Young-diagram inequalities for the SU(5) double comb

For each n ∈ ℤ, the sites aₙ, bₙ and cₙ have five states (colours), P swaps two sites, and

H = Σₙ [4 P(bₙ, bₙ₊₁) + 3 [P(aₙ, bₙ) + P(bₙ, cₙ)]].

Bound the ground-state energy per cell, e, in exact rationals.

Bounds are rounded outwards (lower ones down, upper ones up), but values after ≈ are rounded to the nearest. The gap and percentages come from the printed bounds.

Averaged over n, let x = ⟨P(bₙ, bₙ₊₁)⟩ and y = ⟨P(aₙ, bₙ) + P(bₙ, cₙ)⟩/2, so that e = 4x + 6y. A block here is two groups of sites, with one coupling inside each and one between them. The sum P(A) of all swaps in a group equals Σ(column − row) over the boxes of its Young diagram, which has at most five rows and is written by row lengths. The swaps across are P(A; B) = P(A ∪ B) − P(A) − P(B), and α⊗β → γ gives the diagrams of A, B and A ∪ B. A block's lowest level, averaged over its images under the lattice's symmetries, is a linear inequality on the means, and a linear program combines these.

Single bonds give x ≥ −1 and y ≥ −1, so e ≥ −4 − 6 = −10. Such blocks of three, four, five or six gain nothing in x and y alone.

Bring in the uncoupled p = ⟨P(aₙ, bₙ₊₁) + P(bₙ, aₙ₊₁) + P(bₙ, cₙ₊₁) + P(cₙ, bₙ₊₁)⟩/4, which must cancel in the end:
- 2P(c₁, b₂; b₁) − P(c₁, b₂) is least for [11]⊗[1] → [111], at 2(−3 + 1) − (−1) = −3, tied with [2]⊗[1] → [21], so 2x + 2y − p ≥ −3.
- P(a₁, c₁, a₂, c₂; b₁, b₂) − P(b₁, b₂) is least for [1111]⊗[2] → [21111], at (−9 + 6 − 1) − 1 = −5, tied with [211]⊗[11] → [21111], [211]⊗[2] → [2211] and [22]⊗[2] → [222], so −x + 4y + 4p ≥ −5.
- P(b₁, c₁, a₂, c₂, b₃; b₂) is least for [2111]⊗[1] → [21111], at −9 + 5 = −4, so 2x + 2y + p ≥ −4.
Then e = (19/10)(2x + 2y − p) + (2/5)(−x + 4y + 4p) + (3/10)(2x + 2y + p) ≥ −57/10 − 2 − 6/5 = −89/10 = −8.9. An optimal point is x = −4/5, y = −19/20, p = −1/2.

Bring in the uncoupled q = ⟨P(aₙ, cₙ)⟩ and r = ⟨P(bₙ, bₙ₊₂)⟩, which must cancel in the end:
- 4P(b₁, a₂, c₂, b₃; b₂) − P(b₁, a₂, c₂, b₃) is least for [1111]⊗[1] → [11111], at 4(−10 + 6) − (−6) = −10, tied with [211]⊗[1] → [2111], [31]⊗[1] → [311] and [4]⊗[1] → [41], so 8x + 8y − 4p − q − r ≥ −10.
- P(c₁, a₂, c₂, b₃; b₁, b₂) − P(b₁, b₂) is least for [1111]⊗[2] → [21111], at (−9 + 6 − 1) − 1 = −5, tied with [211]⊗[11] → [21111], [211]⊗[2] → [2211] and [22]⊗[2] → [222], so 3y + 3p + r ≥ −5.
- P(a₁, c₁) is ±1, so q ≥ −1.
Then e = (8/77)(−x + 4y + 4p) + (6/77)(2x + 2y + p) + (38/77)(8x + 8y − 4p − q − r) + (38/77)(3y + 3p + r) + (38/77)q ≥ −40/77 − 24/77 − 380/77 − 190/77 − 38/77 = −96/11 ≈ −8.7273. An optimal point is x = −9/11, y = −10/11, p = −6/11, q = −1, r = −7/11.

All two-group blocks of up to six among seven consecutive sites (ordered a₁, b₁, c₁, a₂, …), with 10 unknowns, give e ≥ −148/17 ≈ −8.7059 from 6 inequalities, a separate certificate that is not printed. The uncoupled p, q and r were picked with hindsight, by trying subsets of the means in this program's certificate.

From above, take products of antisymmetrized blocks. A swap is −1 inside one, and between blocks its mean is the chance of equal colours. Periods of 1, 2, 3 and 4 cells were searched.
- Single sites, repeated every two cells: give colour 1 to a₁, c₁, a₂, c₂, colour 2 to b₁ and colour 3 to b₂. Then x = 0 and y = 0, so e ≤ 0.
- Pairs, repeated every two cells: antisymmetrize b₁c₁ in colours {1, 2} and b₂c₂ in colours {3, 4}; give colour 5 to a₁, a₂. Then x = 0 and y = (2×0 − 2×1)/4 = −1/2, so e ≤ −3.
- Up to five sites, repeated every two cells: antisymmetrize b₁c₁a₂b₂c₂ in a singlet; give colour 1 to a₁. Then x = (−1 + 1/5)/2 = −2/5 and y = (1/5 − 3×1)/4 = −7/10, so e ≤ −29/5 = −5.8.

Numerically, weighted clusters of 7 sites certify e ≥ −8.333 (0.1 s for the best cluster tried), and a matrix-product state of bond dimension 32 certifies e ≤ −7.068 (16 s). The gap between the rational bounds −148/17 (from all two-group blocks) and −29/5 is 2.91, about 32% of the best upper bound's depth below the infinite-temperature energy of 2.

The matrix-product state has x = −0.397, y = −0.914, p = −0.127, q = −0.992 and r = 0.233 (uncertified).